A one-dimensional mixture of three Bose gases and one Fermi gas with contact repulsion

Spinless particles fill an infinite line, with ħ = 1, total density 1 and pair potentials λc δ(x − x′). We bound the ground-state energy per particle, E, at λ = 0.05, 0.1, 1 and 10.

Species | Density | Mass | c with A | c with B | c with C | c with D
A (boson) | 0.2 | 1 | 5 | 1 | 4 | 0
B (boson) | 0.1 | 1 | 1 | 5 | 1 | 1
C (boson) | 0.2 | 1 | 4 | 1 | 5 | 1
D (fermion) | 0.5 | 1 | 0 | 1 | 1 | –

Bounds on E and e(γ) are rounded outwards (lower ones down, upper ones up). Gaps come from the printed numbers.

A Lieb–Liniger gas of density n, inverse mass μ and coupling g has the energy density μn³e(γ)/2, with γ = g/(μn). Here e rises from γ at weak coupling to π²/3, and is enclosed from its integral equation, at the unrounded γ. The lowest state of any symmetry is bosonic, so this is a lower bound for any set of species that share μ and g. Split H into such pieces, where the μ's of those that hold a species add to at most its 1/mass, and the g's of those that hold a pair to at most its λc. The pieces' energies add to a lower bound. Like fermions never meet, so their coupling counts as ∞.

λ | Piece | n | μ | g | γ | e(γ) ≥ | Energy
0.05 | BCD | 0.8 | 0.015 | 0.05 | 4.17 | 1.6180 | 0.00621
0.05 | AB | 0.3 | 0.14 | 0.05 | 1.19 | 0.72902 | 0.00138
0.05 | AC | 0.4 | 0.858 | 0.2 | 0.583 | 0.41568 | 0.01141
0.05 | B | 0.1 | 0.845 | 0.15 | 1.78 | 0.96945 | 0.00041
0.05 | D | 0.5 | 0.985 | ∞ | ∞ | 3.2898 | 0.20253
So E ≥ 0.2219.
0.1 | BCD | 0.8 | 0.029 | 0.1 | 4.31 | 1.6460 | 0.01222
0.1 | AB | 0.3 | 0.13 | 0.1 | 2.56 | 1.2307 | 0.00216
0.1 | AC | 0.4 | 0.866 | 0.4 | 1.15 | 0.71264 | 0.01975
0.1 | B | 0.1 | 0.841 | 0.3 | 3.57 | 1.4907 | 0.00063
0.1 | D | 0.5 | 0.971 | ∞ | ∞ | 3.2898 | 0.19965
So E ≥ 0.2344.
1 | BCD | 0.8 | 0.25 | 1 | 5.00 | 1.768 | 0.1132
1 | AB | 0.3 | 0.25 | 1 | 13.3 | 2.501 | 0.0084
1 | AC | 0.4 | 0.747 | 4 | 13.4 | 2.503 | 0.0598
1 | B | 0.1 | 0.5 | 3 | 60.0 | 3.081 | 0.0008
1 | D | 0.5 | 0.75 | ∞ | ∞ | 3.289 | 0.1542
So E ≥ 0.336.
10 | BCD | 0.8 | 1 | 10 | 12.5 | 2.461 | 0.6300
10 | A | 0.2 | 1 | 50 | 250 | 3.237 | 0.0129
So E ≥ 0.642. Unused coupling: AB 10, AC 40, BB 40, CC 40.

From above, a group of species shares one Lieb–Liniger wavefunction, with μ averaged over its particles and g over its pairs. Groups that overlap are independent, and add the mean field λc n n′ for each two of their species. Separate domains divide the line; n is then the density inside one, and its energy is weighted by its share.

λ | Group | Domain (share) | n | μ | g | γ | e(γ) ≤ | Energy
0.05 | AC | 1 (1) | 0.4 | 1 | 0.225 | 0.563 | 0.4038 | 0.01292
0.05 | B | 1 (1) | 0.1 | 1 | 0.25 | 2.50 | 1.212 | 0.00061
0.05 | D | 1 (1) | 0.5 | 1 | ∞ | ∞ | 3.290 | 0.20563
Mean field adds 0.00950, so E ≤ 0.2287.
0.1 | AC | 1 (1) | 0.4 | 1 | 0.45 | 1.13 | 0.6990 | 0.02237
0.1 | B | 1 (1) | 0.1 | 1 | 0.5 | 5.00 | 1.769 | 0.00088
0.1 | D | 1 (1) | 0.5 | 1 | ∞ | ∞ | 3.290 | 0.20563
Mean field adds 0.01900, so E ≤ 0.2479.
1 | AC | 1 (1) | 0.4 | 1 | 4.5 | 11.3 | 2.393 | 0.0766
1 | B | 1 (1) | 0.1 | 1 | 5 | 50.0 | 3.043 | 0.0015
1 | D | 1 (1) | 0.5 | 1 | ∞ | ∞ | 3.290 | 0.2056
Mean field adds 0.1900, so E ≤ 0.474.
10 | A | 1 (0.64) | 5/16 | 1 | 50 | 160 | 3.210 | 0.0313
10 | D | 1 (0.64) | 25/32 | 1 | ∞ | ∞ | 3.290 | 0.5020
10 | BC | 2 (0.36) | 5/6 | 1 | 290/9 | 38.7 | 2.976 | 0.3100
So E ≤ 0.844.

Method | λ = 0.05 | λ = 0.1 | λ = 1 | λ = 10
E ≥, pieces of one species (0.03 s per λ) | 0.2122 | 0.2161 | 0.229 | 0.233
E ≥, pieces of up to two species (0.1 s) | 0.2207 | 0.2319 | 0.314 | 0.487
E ≥, pieces of up to three species (0.1 s) | 0.2219 | 0.2344 | 0.336 | 0.642
E ≥, pieces of up to four species (0.1 s) | 0.2219 | 0.2344 | 0.336 | 0.642
E ≤, all independent | 0.2298 | 0.2512 | 0.580 | 3.734
E ≤, one group | 1.6450 | 1.6450 | 1.645 | 1.645
E ≤, all apart | 0.4576 | 0.5666 | 1.188 | 1.583
E ≤, best grouping | 0.2287 | 0.2479 | 0.474 | 0.844
best gap/upper bound | 3.0% | 5.4% | 29% | 24%